Classical Heisenberg spins on the edge-decorated honeycomb lattice, with J₁ and J₂

The infinite edge-decorated honeycomb lattice has sites (2,0), (0,2) of type A and (3,0), (1,1), (0,3) of type B, repeated with periods (2,2) and (−2,4), with metric R² = x² + xy + y². Each site has a classical unit vector S in three dimensions, and H = Σ J Sᵢ·Sⱼ, counting each pair once, with couplings labelled by symmetry class.

class | R² | example | pairs per site
1 | 1 | (2,0) to (1,1), A–B | 6/5
2 | 3 | (3,0) to (1,1), B–B | 6/5

Bound the ground-state energy per site, E₀, for (J₁, J₂) = (1, 1), (−8, 3), (8, 3) and (5, 3).

Decimal bounds are rounded outwards (lower ones down, upper ones up). Gaps come from the printed bounds.

The Luttinger–Tisza method relaxes |S| = 1 on every site to ⟨|S|²⟩ = 1 on average. The energy is then a quadratic form in Fourier modes, so E₀ ≥ min λ(k), where λ is the lowest eigenvalue of Λ = ½ Σ J e^(ik·r), summed over the separations r from one sublattice to another. Here k·r = ux + vy, and the sublattices are those of (0,2), (2,0), (1,1), (0,3) and (3,0). The nonzero upper entries are
Λ₁₃ = (1/2)J₁ e^(i(u−v))
Λ₁₄ = (1/2)J₁ e^(iv)
Λ₁₅ = (1/2)J₁ e^(−iu)
Λ₂₃ = (1/2)J₁ e^(i(−u+v))
Λ₂₄ = (1/2)J₁ e^(−iv)
Λ₂₅ = (1/2)J₁ e^(iu)
Λ₃₄ = J₂ cos(u−2v)
Λ₃₅ = J₂ cos(2u−v)
Λ₄₅ = J₂ cos(u+v)

Symmetric points of the zone, with some exact eigenvalues, are:
k₁ = (0°, 0°): −J₂ (×2), 0, and two more
k₂ = (60°, 0°): −J₂, and four more
k₃ = (60°, 30°): −J₂, and four more

For (1, 1), in terms of each class's mean C = ⟨Sᵢ·Sⱼ⟩, the energy per site is E = (6/5)C₁ + (6/5)C₂ ≥ −12/5. A squared sum of the spins a, b, c, … of a cluster is never negative, and averaging it over the cluster's symmetry images constrains these means. Brackets give the classes of its pairs. Elaborate squares can do better than simple ones, but are listed only where they match the best bound from λ.
On the centred triangle a (2,−1), b (2,0), c (3,0), d (1,1) [ab, bc, bd in class 1; ac, ad, cd in 2], ⟨|a + b + c + d|²⟩ = 4 + 6C₁ + 6C₂, so L₁ = 2 + 3C₁ + 3C₂ ≥ 0. So E + 4/5 = (2/5)L₁ ≥ 0.
In floating point, λ = −1, −1, −1 at the symmetric points. The least found is −1, at every k sampled. That is weaker than the bound so far.
Lyons and Kaplan fix ⟨|S|²⟩ on each type of site, so a shift of Λ’s diagonal that sums to zero costs unit spins nothing. Adding −3/10 on A and 1/5 on B lifts the least λ to −4/5, at every k sampled.
Collinear spins at azimuth k·r + φ on the site at r (one φ for each sublattice), with k = (0°, 0°), φ = (0°, 0°, 180°, 0°, 180°), all at polar angle 90° (as whenever none is given), have C = (−1/3, −1/3) and E = −4/5. So E₀ = −4/5. Relative to the size of the upper bound, the gaps were 200% (bonds) and 0 (squares).

For (−8, 3), E = −(48/5)C₁ + (18/5)C₂ ≥ −66/5.
On the triangle a (2,0), b (3,0), c (1,1) [ab, ac in 1; bc in 2], ⟨|2a − b − c|²⟩ = 6 − 8C₁ + 2C₂, so L₂ = 3 − 4C₁ + C₂ ≥ 0.
On the sites of L₁, L₃ = ⟨|a − 2b + c + d|²⟩ = 7 − 12C₁ + 6C₂ ≥ 0. So E + 32/5 = (6/5)L₂ + (2/5)L₃ ≥ 0.
Here λ = −7.2470, −6.2187, −6.6394 at the symmetric points. The least found is −7.2470, at k₁. That is weaker than the bound so far. The eigenvector at (0°, 0°) would need |S|² in about the ratio 1 : 1 : 0.36 : 0.36 : 0.36 on the sublattices.
Adding 459/100 on A and −153/50 on B lifts the least λ to −6.0676, at k₁. A grid of N steps along each reciprocal period misses at most B(2π/N)²/8, where B sums bounds on Λ's second derivatives in those phases. With B = 43/9, the grid N = 8192 (refined only where needed, in interval arithmetic) has the least λ = −6.0676, and so proves E₀ ≥ −6.0677, in 6 s.
Coplanar spins with k = (0°, 0°), φ = (0°, 0°, 0°, −33.6°, 33.6°) have C = (0.88861, 0.68445) and E ≤ −6.0666. So −6.0677 ≤ E₀ ≤ −6.0666. The gaps were 118% (bonds), 5.5% (squares) and 0.018% (Lyons–Kaplan).

For (8, 3), E = (48/5)C₁ + (18/5)C₂ ≥ −66/5.
On the sites of L₂, ⟨|2a + b + c|²⟩ = 6 + 8C₁ + 2C₂, so L₄ = 3 + 4C₁ + C₂ ≥ 0.
On the sites of L₁, L₅ = ⟨|a + 2b + c + d|²⟩ = 7 + 12C₁ + 6C₂ ≥ 0. So E + 32/5 = (6/5)L₄ + (2/5)L₅ ≥ 0.
Here λ = −7.2470, −6.2187, −6.6394 at the symmetric points. The least found is −7.2470, at k₁. That is weaker than the bound so far. The eigenvector at (0°, 0°) would need |S|² in about the ratio 1 : 1 : 0.36 : 0.36 : 0.36 on the sublattices.
Adding 459/100 on A and −153/50 on B lifts the least λ to −6.0676, at k₁. With B = 43/9, the grid N = 8192 has the least λ = −6.0676, and so proves E₀ ≥ −6.0677, in 7 s.
Coplanar spins with k = (0°, 0°), φ = (0°, 0°, 180°, 146.4°, −146.4°) have C = (−0.88861, 0.68445) and E ≤ −6.0666. So −6.0677 ≤ E₀ ≤ −6.0666. The gaps were 118% (bonds), 5.5% (squares) and 0.018% (Lyons–Kaplan).

For (5, 3), E = 6C₁ + (18/5)C₂ ≥ −48/5. Better, E + 18/5 = (2/5)L₁ + (2/5)L₅ ≥ 0.
Here λ = −3.8191, −3.6446, −3.7202 at the symmetric points. The least found is −3.8191, at k₁. That is weaker than the bound so far. The eigenvector at (0°, 0°) would need |S|² in about the ratio 1 : 1 : 0.26 : 0.26 : 0.26 on the sublattices.
Adding 9/13 on A and −6/13 on B lifts the least λ to −3.4703, at k₁. With B = 37/9, the grid N = 8192 has the least λ = −3.4703, and so proves E₀ ≥ −3.4704, in 9 s. The eigenvector at (0°, 0°) would need |S|² in about the ratio 1 : 1 : 0.31 : 0.31 : 0.31 on the sublattices.
Coplanar spins with k = (0°, 0°), φ = (0°, 0°, 180°, −109.5°, 109.5°) have C = (−0.55587, −0.03651) and E ≤ −3.4666. So −3.4704 ≤ E₀ ≤ −3.4666. The gaps were 177% (bonds), 3.8% (squares) and 0.11% (Lyons–Kaplan).